Diffusion coefficient of a generalized exclusion process with up to 2 particles a site

Each site of an infinite chain holds 0 to 2 particles. Strings of adjacent sites change at these rates:
10 ⇌ 01: 2 both ways
11 ⇌ 02: 1 both ways
20 ⇌ 11: 1 both ways
21 ⇌ 12: 1 both ways
In equilibrium the sites are independent, and 0, 1, 2 have probabilities 9/13, 3/13, 1/13. Particles are conserved, so there is no gap: if nothing else is conserved, hydrodynamics predicts that a wave of small wave number k relaxes at the rate Dk². Bound the Green–Kubo coefficient D.

Bounds are rounded outwards (lower ones down, upper ones up). Percentages come from the printed bounds, and the one after “at least” is rounded down.

The density is 5/13, and the particle number's variance per site is χ = 66/169. By the Varadhan–Spohn formula, Dχ is the infimum of ΣPc(d + δG)². The sum is over the forward moves, of probability P, rate c and particle displacement d, and δG is the change in any weighted count G of local patterns. G = 0 gives Dχ ≤ (27/169)(2) + (9/169) + (9/169) + (3/169) = 75/169, so D ≤ 25/22.

Upper bounds. Let N count a pattern, with * for any site. Scaling one count optimally removes b²/A, where b = ΣPc·d·δG and A = ΣPc·δG². For G = N(12) − N(21), the flux Pc, in units of 1/28561, splits by (d, δG) as (1, −1): 864, (1, 0): 9840, (1, 1): 1674, (1, 2): 297. The distinct gains from a pattern of up to 3 sites that contains no 0, alone or less its mirror image:
G | b | A | D ≤
N(12) | 54/2197 | 0.05609 | 1.109
N(112) | 162/28561 | 0.02141 | 1.133
N(122) | 54/28561 | 0.004986 | 1.135
N(12) − N(21) | 108/2197 | 0.1305 | 1.089
N(112) − N(211) | 324/28561 | 0.04098 | 1.129
N(122) − N(221) | 108/28561 | 0.008916 | 1.133
Together, N(12) − N(21) and N(1*2) − N(2*1) have A = [[3726,−1188], [−1188,4752]]/28561 and b = (108/2197, 0). The weights −A⁻¹b = (−52/127, −13/127) remove b·A⁻¹b, and give D ≤ 1.085.

Lower bounds. Take other reversible rates a, of either sign, on the same moves, such that forward minus backward rates in a window equal h(window less its last site) − h(window less its first). Then ΣPa·δG = 0 for every G, and Cauchy–Schwarz gives Dχ ≥ (ΣPad)²/Σ(Pa²/c).
With each rule padded to 2 sites, take a = 4 for 10→01, 3 for 11→02, 3 for 20→11, −1 for 21→12. Then h = 4[1] + 3[2], where brackets test a pattern. So Dχ ≥ (159/169)²/(381/169), and D ≥ 1.005.
With each rule padded to 4 sites, take a = 16 for 0100→0010, 17 for 0101→0011, 13 for 0102→0012, 17 for 1100→1010, 18 for 1101→1011, 14 for 1102→1012, 13 for 2100→2010, 14 for 2101→2011, 10 for 2102→2012, 9 for 0110→0020, 13 for 0111→0021, 14 for 0112→0022, 6 for 1110→1020, 10 for 1111→1021, 11 for 1112→1022, 5 for 2110→2020, 9 for 2111→2021, 10 for 2112→2022, 9 for 0200→0110, 6 for 0201→0111, 5 for 0202→0112, 13 for 1200→1110, 10 for 1201→1111, 9 for 1202→1112, 14 for 2200→2110, 11 for 2201→2111, 10 for 2202→2112, 5 for 0211→0121, 1 for 0212→0122, 5 for 1210→1120, 10 for 1211→1121, 6 for 1212→1122, 1 for 2210→2120, 6 for 2211→2121, 2 for 2212→2122, and otherwise 0. Then h = 16[*1*] + [*11] − 3[*12] + 9[*2*] + 4[*21] + 5[*22] − [1*1] + 3[1*2] + [11*] − 7[111] − 9[112] + 4[12*] + 2[121] − 7[122] + 3[2*1] + 4[2*2] − 3[21*] − 9[211] − 2[212] + 5[22*] − 7[221] − 9[222]. So Dχ ≥ (7890/2197)²/(878178/28561), and D ≥ 1.074.

Optimizing over all patterns, or all such rates, within a window:
sites | independent choices of a | D ≥ | D ≤ | seconds
2 | 2 | 1.005 | 1.0890 | <0.01
3 | 2 | 1.005 | 1.0841 | 0.1
4 | 8 | 1.0746 | 1.0834 | 0.09
5 | 16 | 1.0764 | 1.0833 | 0.9
6 | 54 | 1.0819 | – | 0.4

So 1.0819 ≤ D ≤ 1.0833, a width of 0.13% of the upper bound. The uncorrelated estimate G = 0 is too high by at least 4.8%. With the same rates at other densities (a on 5 sites, G on 4):
density | bound from G = 0 | D ≥ | D ≤
29/757 | 1.806 | 1.803 | 1.804
11/91 | 1.534 | 1.518 | 1.521
1 | 0.8334 | 0.7413 | 0.7494
21/13 | 0.7728 | 0.7261 | 0.7283